Quantum Max Cut on a triangle-free graph with 6 vertices and 6 edges, with weights

On 6 qubits, hᵢⱼ = (1 − SWAPᵢⱼ)/2 projects on a singlet. Bound the top eigenvalue λ of Σ w hᵢⱼ over the 6 edges:
w = 3 on 4–5
w = 2 on 1–2, 3–4, 5–6
w = 1 on 2–3, 2–6

Bounds are rounded outwards (lower ones down, upper ones up). Percentages come from the printed bounds, and the share of λ that the matching achieves is rounded down.

Any state's score bounds λ from below. A maximum cut, {1,4,6} | {2,3,5}, misses 2–3, and scores 10/2 as a product state. Singlets on the matching 1–2, 3–4, 5–6 leave 1/4 on the other edges, and score 6 + 5/4 = 7.25.

From above, a star of d edges has Σh ≤ (d+1)/2, so the positive parts of 2⟨h⟩ − 1 form a fractional matching. Its dual, yᵢ + yⱼ ≥ w with y = 2 on {5} and 1 on {1,2,3,4} (0 elsewhere), gives λ ≤ (11 + 6)/2 = 8.5.

Squares of Hermitian operators are nonnegative, and expand by h² = h and {hᵢⱼ, hᵢₖ} = (hᵢⱼ + hᵢₖ − hⱼₖ)/2. Images are under (3 6)(4 5).
  (9 − 7h₁₂ − 3(h₂₃ + h₂₆))² = 81 − 56h₁₂ − 30(h₂₃ + h₂₆) − 10.5(h₁₃ + h₁₆) − 4.5h₃₆, weight 1
  (4 − 3h₃₄ − 2h₄₅)² = 16 − 12h₃₄ − 9h₄₅ − 3h₃₅, weight 5, 2 images
The weighted sum is ≥ 0, with constant 81 + 2×5×16 = 241. Dropping non-edges, each coefficient of −h should reach 30w:
  1–2: 56, short by 4
  2–3, 2–6: 30
  3–4, 5–6: 5×12 = 60
  4–5: 2×5×9 = 90
Since h ≤ 1, λ ≤ (241 + 4)/30 < 8.1667.

Diagonalization certifies 7.84078 ≤ λ ≤ 7.84079. Measured from the lower end, the stars are 8.4% off and these squares 4.2%. At level k of a hierarchy, a semidefinite program finds the best sum of squares of degree-k polynomials in Paulis or swaps:
  Pauli level 1 (9 moments): λ ≤ 9.9488, 27% off
  swap level 1 (34 moments): λ ≤ 7.8420, 0.016% off
  Pauli level 2 (34 moments): λ ≤ 7.84079, <0.001% off
  swap level 2 (43 moments, 0.1 s): λ ≤ 7.84079, <0.001% off

Total spin 3 scores 0. For each lower total spin S, the top eigenvalue, and its bound from swap level 1 with ⟨hS²⟩ = S(S+1)⟨h⟩ imposed:
  S = 2, irrep [5,1], dimension 6 − 1 = 5: x/2 ≈ 4.351, where x² − 11x + 20 = 0; bound 4.351
  S = 1, irrep [4,2], dimension 15 − 6 = 9: x/2 ≈ 7.049, where x⁴ − 33x³ + 371x² − 1631x + 2220 = 0; bound 7.055
  S = 0, irrep [3,3], dimension 20 − 15 = 5: x/2 ≈ 7.841, where x³ − 30x² + 273x − 760 = 0; bound 7.841
Only S = 0 has a bound reaching λ.

By the printed squares alone, the matching achieves 7.25/8.1667 ≥ 88.7% of λ.